Anticommuting sets for eight Pauli strings on four qubits

Each site has a spin ½ with Pauli matrices X, Y, Z, and a string is a product of these. Enclose the lowest eigenvalue E₀ of
  (a) H = Y₃ + X₁X₂ − X₁X₃ + X₂X₃ + Z₃X₄ − X₃Z₄ + 2Z₁Z₃X₄ + 2X₂Z₃Z₄
  (b) H = −2Y₃ + 2X₁X₂ + X₁X₃ + 2X₂X₃ + Z₃X₄ − X₃Z₄ − 2Z₁Z₃X₄ − 2X₂Z₃Z₄
  (c) H = Y₃ + 2X₁X₂ − 3X₁X₃ + 3X₂X₃ − Z₃X₄ + 2X₃Z₄ − 3Z₁Z₃X₄ − X₂Z₃Z₄

Bounds are rounded outwards (lower ones down, upper ones up). Percentages come from the rounded numbers as printed.

(a) Giving each term its own lowest eigenvalue, E₀ ≥ −10. These terms anticommute:
  Y₃ with X₁X₃, X₂X₃, Z₃X₄, X₃Z₄, Z₁Z₃X₄, X₂Z₃Z₄
  X₁X₂ with Z₁Z₃X₄
  X₁X₃ with Z₃X₄, X₂Z₃Z₄
  X₂X₃ with Z₃X₄, Z₁Z₃X₄, X₂Z₃Z₄
  Z₃X₄ with X₂Z₃Z₄
  X₃Z₄ with X₂Z₃Z₄
  Z₁Z₃X₄ with X₂Z₃Z₄
A sum Σ aP of mutually anticommuting strings squares to Σ a², so it is at least −√(Σ a²). Splitting the terms into such groups,
  −X₁X₃ + Z₃X₄ ≥ −√(1 + 1) = −√2
  X₂X₃ + Y₃ + 2Z₁Z₃X₄ + 2X₂Z₃Z₄ ≥ −√(1 + 1 + 4 + 4) = −√10
  X₁X₂ − X₃Z₄ ≥ −2 (term by term)
and E₀ ≥ −2 − √2 − √10 ≥ −6.5765.

Putting a = ⟨P⟩ gives Σ⟨P⟩² ≤ 1 on any such set. These inequalities can be added with weights, even where the sets overlap. The weighted sets
  5 × {X₁X₂, Z₁Z₃X₄}
  6 × {Y₃, X₁X₃, Z₃X₄, X₂Z₃Z₄}
  6 × {Y₃, X₂X₃, Z₁Z₃X₄, X₂Z₃Z₄}
  4 × {Y₃, X₃Z₄, X₂Z₃Z₄}
add up to 16⟨Y₃⟩² + 5⟨X₁X₂⟩² + 6⟨X₁X₃⟩² + 6⟨X₂X₃⟩² + 6⟨Z₃X₄⟩² + 4⟨X₃Z₄⟩² + 11⟨Z₁Z₃X₄⟩² + 16⟨X₂Z₃Z₄⟩² ≤ 21. By Cauchy–Schwarz, with each squared coupling divided by its coefficient in that sum,
  ⟨H⟩² ≤ 21·(1/16 + 1/5 + 1/6 + 1/6 + 1/6 + 1/4 + 4/11 + 4/16) = 30051/880,
so E₀ ≥ −5.8438.

For an upper bound, take these blocks side by side (unnormalized, with Z = 1 on ↑):
  7|↑↑↑⟩ − 3|↑↑↓⟩ + 4|↑↓↑⟩ + 4|↑↓↓⟩ + 5|↓↑↑⟩ + |↓↑↓⟩ + 3|↓↓↑⟩ − |↓↓↓⟩ on sites 1, 3 and 4, with ⟨X₁⟩ = 40/63, ⟨X₃⟩ = 10/21, ⟨Y₃⟩ = 0, ⟨X₁X₃⟩ = 16/21, ⟨X₃Z₄⟩ = 8/9, ⟨Z₃X₄⟩ = −29/63, ⟨Z₃Z₄⟩ = 4/9, ⟨Z₁Z₃X₄⟩ = −5/7
  |↑⟩ − |↓⟩ on site 2, with ⟨X₂⟩ = −1
A term's mean is the product of its parts' means in the blocks. This gives ⟨H⟩ = (40/63)·(−1) − 16/21 + (−1)·(10/21) − 29/63 − 8/9 + 2·(−5/7) + 2·(−1)·(4/9) = −349/63 ≤ −5.5396.

Hence −5.8438 ≤ E₀ ≤ −5.5396, a gap of 5.5% of the trial energy's depth below the spectrum's mean (at 0). Numerically (uncertified) E₀ ≈ −5.6730, so the lower bound has 56% of the slack.

(b) Term by term, E₀ ≥ −13. Grouping the terms,
  X₁X₃ + Z₃X₄ ≥ −√(1 + 1) = −√2
  2X₂X₃ − 2Y₃ − 2Z₁Z₃X₄ − 2X₂Z₃Z₄ ≥ −√(4 + 4 + 4 + 4) = −4
  2X₁X₂ − X₃Z₄ ≥ −3 (term by term)
and E₀ ≥ −7 − √2 ≥ −8.4143.

The weighted sets
  6 × {X₁X₂, Z₁Z₃X₄}
  4 × {Y₃, X₁X₃, Z₃X₄, X₂Z₃Z₄}
  2 × {Y₃, X₂X₃, Z₃X₄, X₂Z₃Z₄}
  6 × {Y₃, X₂X₃, Z₁Z₃X₄, X₂Z₃Z₄}
  3 × {Y₃, X₃Z₄, X₂Z₃Z₄}
add up to 15⟨Y₃⟩² + 6⟨X₁X₂⟩² + 4⟨X₁X₃⟩² + 8⟨X₂X₃⟩² + 6⟨Z₃X₄⟩² + 3⟨X₃Z₄⟩² + 12⟨Z₁Z₃X₄⟩² + 15⟨X₂Z₃Z₄⟩² ≤ 21. By Cauchy–Schwarz,
  ⟨H⟩² ≤ 21·(4/15 + 4/6 + 1/4 + 4/8 + 1/6 + 1/3 + 4/12 + 4/15) = 1169/20,
so E₀ ≥ −7.6453.

For an upper bound, take these blocks side by side:
  2|↑↑↑⟩ + (−1 − i)|↑↑↓⟩ + i|↑↓↑⟩ + 3|↑↓↓⟩ − 3|↓↑↑⟩ + (3 + 2i)|↓↑↓⟩ + (−2 − i)|↓↓↑⟩ − 6|↓↓↓⟩ on sites 1, 3 and 4, with ⟨X₁⟩ = −60/79, ⟨X₃⟩ = −30/79, ⟨Y₃⟩ = 40/79, ⟨X₁X₃⟩ = 22/79, ⟨X₃Z₄⟩ = 54/79, ⟨Z₃X₄⟩ = −46/79, ⟨Z₃Z₄⟩ = 37/79, ⟨Z₁Z₃X₄⟩ = 38/79
  |↑⟩ + |↓⟩ on site 2, with ⟨X₂⟩ = 1
This gives ⟨H⟩ = −2·(40/79) + 2·(−60/79) + 22/79 + 2·(−30/79) − 46/79 − 54/79 − 2·(38/79) − 2·(37/79) = −488/79 ≤ −6.1772.

Hence −7.6453 ≤ E₀ ≤ −6.1772, a gap of 24% of the trial energy's depth below the spectrum's mean (at 0). Numerically E₀ ≈ −6.2270, so the lower bound has 97% of the slack.

(c) Term by term, E₀ ≥ −16. Grouping the terms,
  −3X₁X₃ − Z₃X₄ ≥ −√(9 + 1) = −√10
  3X₂X₃ + Y₃ − 3Z₁Z₃X₄ − X₂Z₃Z₄ ≥ −√(9 + 1 + 9 + 1) = −2√5
  2X₁X₂ + 2X₃Z₄ ≥ −4 (term by term)
and E₀ ≥ −4 − 2√5 − √10 ≥ −11.6345.

The weighted sets
  2 × {X₁X₂, Z₁Z₃X₄}
  3 × {Y₃, X₁X₃, Z₃X₄, X₂Z₃Z₄}
  3 × {Y₃, X₂X₃, Z₁Z₃X₄, X₂Z₃Z₄}
  2 × {Y₃, X₃Z₄, X₂Z₃Z₄}
add up to 8⟨Y₃⟩² + 2⟨X₁X₂⟩² + 3⟨X₁X₃⟩² + 3⟨X₂X₃⟩² + 3⟨Z₃X₄⟩² + 2⟨X₃Z₄⟩² + 5⟨Z₁Z₃X₄⟩² + 8⟨X₂Z₃Z₄⟩² ≤ 10. By Cauchy–Schwarz,
  ⟨H⟩² ≤ 10·(1/8 + 4/2 + 9/3 + 9/3 + 1/3 + 4/2 + 9/5 + 1/8) = 743/6,
so E₀ ≥ −11.1281.

For an upper bound, take these blocks side by side:
  2|↑↑↑⟩ + 6|↑↑↓⟩ − 2|↑↓↑⟩ + 5|↑↓↓⟩ − |↓↑↑⟩ + 5|↓↑↓⟩ + |↓↓↑⟩ + 5|↓↓↓⟩ on sites 1, 3 and 4, with ⟨X₁⟩ = 102/121, ⟨X₃⟩ = 100/121, ⟨Y₃⟩ = 0, ⟨X₁X₃⟩ = 118/121, ⟨X₃Z₄⟩ = −120/121, ⟨Z₃X₄⟩ = 24/121, ⟨Z₃Z₄⟩ = −1/11, ⟨Z₁Z₃X₄⟩ = 64/121
  |↑⟩ − |↓⟩ on site 2, with ⟨X₂⟩ = −1
This gives ⟨H⟩ = 2·(102/121)·(−1) − 3·(118/121) + 3·(−1)·(100/121) − 24/121 + 2·(−120/121) − 3·(64/121) − (−1)·(−1/11) = −1325/121 ≤ −10.9504.

Hence −11.1281 ≤ E₀ ≤ −10.9504, a gap of 1.6% of the trial energy's depth below the spectrum's mean (at 0). Numerically E₀ ≈ −11.0361, so the lower bound has 52% of the slack.